A particle in an octomino with two partitions

· A B C D
E F G H ·

A to H are unit squares. Walls of zero thickness stand between A and B and between G and H. Bound the lowest eigenvalue λ of the continuum −∇² in the lettered region, with ψ = 0 on its walls. How is the kinetic energy shared between the directions?

Bounds, including the ranges in percent, are rounded outwards (lower ones down, upper ones up). Gaps and those ranges come from the printed bounds.

Enlarging the region lowers λ, so the enclosing 5×2 box gives λ ≥ π²(1/25 + 1/4) ≥ 2.862. Rounding it into a disc of the same area 8 also lowers it (Faber–Krahn), so λ ≥ 2.4048²π/8 ≥ 2.271. Along a wall-to-wall chord of length ℓ, the kinetic energy is at least π²/ℓ² per unit probability. Summed over the axis-parallel chords through a point, 1/ℓ² is 1/9 + 1/4 = 13/36 in B, C, F and G; 1/9 + 1 = 10/9 in D and E; 1/4 + 1 = 5/4 in A and H. So λ ≥ 13π²/36 ≥ 3.564.

The inscribed 3×1 rectangle BCD gives λ ≤ 10π²/9 ≤ 10.97. A better trial state mixes the normalized ground states of four rectangles, each extended by zero: u₁ on BCD (3×1, level 10.97), u₂ on EFG (3×1, level 10.97), u₃ on AF (1×2, level 12.34) and u₄ on BG (1×2, level 12.34). Where they overlap, (∫uᵢuⱼ, ∫∇uᵢ·∇uⱼ) is (0.214, 0.767) for u₁u₄ and u₂u₄; (0.429, 1.54) for u₂u₃. These are rounded to the safe side, and ψ = 2u₁ + 10u₂ + 7u₃ + 4u₄ has ∫ψ² ≥ 249.604 and ∫|∇ψ|² ≤ 2232.212, so λ ≤ 8.944.

Hersch's method gives each shared edge its own number p, and adds p∫ψ² over that edge to the energy on one side and −p∫ψ² on the other, which changes nothing in total. Each square then separates into intervals with these Robin coefficients at their ends (∞ at walls), and λ is at least the lowest square's level. The table gives each interval's two coefficients and its ground state, with rounded constants and coordinates measured within the square, and adds up the exact levels, each rounded down.

square | x ends: ground state | y ends: ground state | level ≥
A | (∞, ∞): sin(πx) | (−2.1, ∞): sinh(2.03(1−y)) | 9.86 − 4.12 = 5.74
B | (∞, 0.5): sin(1.84x) | (0, ∞): cos(πy/2) | 3.37 + 2.46 = 5.83
C | (−0.5, 2.1): sin(0.596(1−x) + 0.28) | (2.1, ∞): sin(2.31(1−y)) | 0.35 + 5.33 = 5.68
D | (−2.1, ∞): sinh(2.03(1−x)) | (∞, ∞): sin(πy) | −4.12 + 9.86 = 5.74
E | (∞, −2.1): sinh(2.03x) | (∞, ∞): sin(πy) | −4.12 + 9.86 = 5.74
F | (2.1, −0.5): sin(0.596x + 0.28) | (∞, 2.1): sin(2.31y) | 0.35 + 5.33 = 5.68
G | (0.5, ∞): sin(1.84(1−x)) | (∞, 0): sin(πy/2) | 3.37 + 2.46 = 5.83
H | (∞, ∞): sin(πx) | (∞, −2.1): sinh(2.03y) | 9.86 − 4.12 = 5.74

Hence λ ≥ 5.68, set by C and F. Subdividing tightens this. Each row below uses the optimal p on its grid for the lower bound, and Rayleigh–Ritz with piecewise biquadratic functions for the upper one. Graded parts grow as 1:3:5:… from both ends.

parts per side | numbers p | functions | lower | upper | gap/upper | time
1 | 7 | 15 | 5.76 | 7.61 | 24% | 7 ms
2 equal | 46 | 93 | 6.20 | 7.37 | 16% | 10 ms
4 equal | 220 | 441 | 6.59 | 7.23 | 8.9% | 30 ms
8 equal | 952 | 1905 | 6.83 | 7.16 | 4.6% | 90 ms
8 graded | 952 | 1905 | 6.97 | 7.12 | 2.1% | 90 ms
16 graded | 3952 | 7905 | 7.055 | 7.100 | 0.63% | 0.4 s

The certificate's 5.68 closes 60% of the gap between the chords' 3.564 and the upper bound 7.100.

Let T be the ground state's kinetic energy along the x axis. Multiplying that term by t is the same as dividing lengths along the axis by √t, and the new level is at most 7.100 + (t − 1)T.

t | lower | upper | hence
0.25 | 4.136 | 4.169 | T ≤ 3.96
0.64 | 5.872 | 5.933 | T ≤ 3.42
0.81 | 6.458 | 6.526 | T ≤ 3.38
1.21 | 7.586 | 7.662 | T ≥ 2.31
1.44 | 8.124 | 8.202 | T ≥ 2.32
4 | 12.244 | 12.319 | T ≥ 1.71

With 7.055 ≤ λ ≤ 7.100, T is 32% to 48% of λ along x (the best trial state has 40.0%).